Weighted clusters for the transverse-field Ising ferromagnet on a 1/6-depleted triangular lattice, J = (−1, −0.5, −0.4), h = 3

Spins 1/2 with Pauli matrices X, Y, Z sit on an infinite triangular lattice with 1/6 of its sites removed. Its 2D cell has ten sites (A, B1 to B6, C1 to C3), and C2(1,−1) is C2 shifted by (1,−1) cells. Each cell's 24 bonds form three symmetry classes:
class 1, J₁ = −1: A–B1, A–B2, A–B3, A–B4, A–B5, A–B6 (making six-arm stars)
class 2, J₂ = −0.5: B1–B3, B1–B5, B2–B4, B2–B5, B3–B6, B4–B6 (making hexagons)
class 3, J₃ = −0.4: B1–C1, B1–C2, B2–C2(1,−1), B2–C3(0,−1), B3–C2, B3–C3, B4–C1(1,0), B4–C2(1,−1), B5–C1, B5–C3(0,−1), B6–C1(1,0), B6–C3 (making a connected net)
H = Σ J ZᵢZⱼ − h Σ Xᵢ counts each bond once, with h = 3. Bound the ground-state energy per site, e.

Bounds are rounded outwards (lower ones down, upper ones up), and a tiny safety margin can shift even round values. Unless stated otherwise, gaps and percentages come from the printed numbers.

Let z₁, z₂, z₃ be the means of ⟨ZZ⟩ over each class and x(A), x(B), x(C) those of ⟨X⟩ over each letter's sites. Then e = −0.6 z₁ − 0.3 z₂ − 0.48 z₃ − 0.3 x(A) − 1.8 x(B) − 0.9 x(C). A site's X term anticommutes with its half of its bonds, of norm 3 at an A site, 1.4 at a B site and 0.8 at a C site. Their squares add, so e ≥ −(1/10)√(3² + 3²) − (3/5)√(3² + 1.4²) − (3/10)√(3² + 0.8²) ≥ −3.3421.

Any state bounds e from above. These repeat a unit along the given cell vectors, perhaps with commuting or disjoint gates on top, so that interval arithmetic can evaluate them on the infinite lattice.
optimized unit | repeated by | e ≤
ten unentangled spins | (1,0) (0,1) | −3.0053
ten spins with 24 commuting gates exp(−iθSᶻSᶻ), one a bond, in local axes | (1,0) (0,1) | −3.0910
two 10-site clusters | (1,0) (1,−2) | −3.0900
one 10-site cluster joined by one 4-site and two 3-site gates | (1,0) (0,1) | −3.1000

For Anderson's cluster bound, spread one cell's total couplings, −6 for z₁, −3 for z₂, −4.8 for z₃, −3 for x(A), −18 for x(B) and −9 for x(C), over the matching terms in a cluster, to make an operator W. Averaged over its symmetry copies, ⟨W⟩ = 10e in the ground state, so e ≥ λ/10 for its lowest eigenvalue λ. The weights can be tuned, and other terms added with weights that cancel over equivalent places, since neither changes that average. These are five of 35 clusters tried with tuned weights, each the best trade-off of bound and simplicity in its size range, except IV, picked as a weaker contrast:
I, B1 with its five neighbours: B1, A, B3, B5, C1, C2
II, A with five of its six neighbours and two further sites: A, B1, B3, B5, B2, B6, C1, C2
III, A with its six neighbours and four further sites: A, B1, B3, B5, B4, B2, B6, C1, C2, C1(1,0), C2(1,−1)
IV, a class-3 hexagon with five of its nine neighbours: B1, C1, B6(−1,0), C3(−1,0), B2(−1,1), C2, A, B3, B5, B3(−1,0), B5(−1,1)
V, A with its six neighbours and six further sites: A, B1, B2, B3, B4, B5, B6, C1, C2, C3, C1(1,0), C3(0,−1), C2(1,−1)

The table has certified lower bounds on e, with the number of free weights in brackets. The gap is from a row's best bound to the best trial state's energy, relative to that energy's magnitude, 3.1000.
cluster | sites | bonds by class | equal weights | tuned weights | added pair terms | added three-site terms | gap | seconds
I | 6 | 3+2+4 | −3.1461 | −3.1353 (3) | −3.1348 (7) | −3.1348 (18) | 1.1% | 0.2
II | 8 | 5+4+4 | −3.1357 | −3.1199 (6) | −3.1139 (23) | −3.1136 (101) | 0.44% | 2
III | 11 | 6+6+8 | −3.1160 | −3.1131 (4) | −3.1100 (22) | −3.1099 (142) | 0.32% | 4
IV | 11 | 3+4+10 | −3.1949 | −3.1288 (10) | −3.1248 (46) | not run | 0.80% | 4
V | 13 | 6+6+12 | −3.1091 | none free | none free | not run | 0.29% | 2
The 8 sites of II beat the 11 of IV by 0.0112.

Number the sites of II from 1 to 8. Each row's terms share its weight evenly.
for | terms | equal weight | mean in a ground state of that W | tuned weight
z₁ | 1–2 | −1.2 | 0.298 | −3.5
z₁ | 1–3, 1–4 | −2.4 | 0.282 | −1.3
z₁ | 1–5, 1–6 | −2.4 | 0.236 | −1.2
z₂ | 2–3, 2–4 | −1.5 | 0.228 | −2.8
z₂ | 3–6, 4–5 | −1.5 | 0.177 | −0.2
z₃ | 2–7, 2–8 | −2.4 | 0.199 | −3.8
z₃ | 3–8, 4–7 | −2.4 | 0.197 | −1
x(A) | 1 | −3 | 0.870 | −3
x(B) | 2 | −3.6 | 0.908 | −13.4
x(B) | 3, 4 | −7.2 | 0.929 | −3.8
x(B) | 5, 6 | −7.2 | 0.964 | −0.8
x(C) | 7, 8 | −9 | 0.966 | −9
Equal weights let x(B) be 0.908 on site 2 but 0.964 on the equivalent site 5. Tuning gives these two terms the weights −13 and −0.40, and both means become 0.939 in a mixture of the tuned W's lowest states. With these rounded weights, interval Cholesky factorization proves W ≥ −31.1992, so e ≥ −3.1200. The table's −3.1199 comes from a separate certificate, with the weights tuned to seven decimals.

That optimum still tells apart operators that the lattice makes equivalent. Added terms equalize the sets (a), (b) and (c) in turn, each the best of up to four tried, using five of the 17 further free weights.
set | added terms | mean just before its turn | weight
(a) | Z₂Z₅, Z₂Z₆ | 0.108 | −0.26
(a) | Z₃Z₄ | 0.159 | −0.41
(a) | Z₅Z₆ | 0.236 | 0.67
(b) | Y₁Y₂ | −0.171 | −0.65
(b) | Y₁Y₃, Y₁Y₄ | −0.160 | 2.42
(b) | Y₁Y₅, Y₁Y₆ | −0.178 | −1.77
(c) | Y₂Y₃, Y₂Y₄ | −0.083 | 1.5
(c) | Y₃Y₆, Y₄Y₅ | −0.101 | −1.5
The twelve earlier weights are now −4.77, 2.07, −3.3, −1.18, −1.82, −3.82, −0.98, −3, −14.6, −1.82, −1.58, −9. With this rounding, W ≥ −31.1493, so e ≥ −3.1150, a gain of 0.005. With unrounded weights, the three steps bring 45%, 30% and 25% of the gain. The table's −3.1139 comes from a separate certificate, with all 23 free weights tuned to seven decimals.

The best lower bound is the table's entry for V with equal weights, whose certificate isn't printed. So −3.1091 ≤ e ≤ −3.1000, which is 0.0947 to 0.1038 below the unentangled state's −3.0053. Quantum Monte Carlo on 1000 sites at temperature 1/10 gives an uncertified −3.1008 ± 0.0012.
uncertified mean | optimum of cluster V | best trial state | difference × coefficient in e
z₁ | 0.2488 | 0.2399 | 0.0053
z₂ | 0.1684 | 0.1586 | 0.0029
z₃ | 0.1237 | 0.0836 | 0.0192
x(A) | 0.8672 | 0.8750 | −0.0023
x(B) | 0.9458 | 0.9540 | −0.0148
x(C) | 0.9858 | 0.9875 | −0.0015
The last column adds up to 0.0088, which differs from cluster V's gap of 0.0091 owing to rounding.

Retuning cluster III, without added terms, at other values of h gives these bounds, beside some of its uncertified means:
h | e ≥ | x(A) | x(B) | x(C)
0 | −1.3801 | 0.00 | 0.00 | 0.00
1 | −1.5874 | 0.18 | 0.37 | 0.57
2 | −2.2119 | 0.62 | 0.80 | 0.92
4 | −4.0773 | 0.94 | 0.97 | 0.99
5 | −5.0589 | 0.96 | 0.99 | 1.00
7 | −7.0400 | 0.98 | 0.99 | 1.00
Used as a trial state at another h, the original ground state has energy e + (−0.1 x(A) − 0.6 x(B) − 0.3 x(C))(h − 3), which can't be below that row's bound. Since e ≤ −3.1000, h = 4 gives 0.1 x(A) + 0.6 x(B) + 0.3 x(C) ≤ (−4.0773 + 3.1000)/(−1) ≤ 0.978 and h = 2 gives 0.1 x(A) + 0.6 x(B) + 0.3 x(C) ≥ (−2.2119 + 3.1000)/1 ≥ 0.888.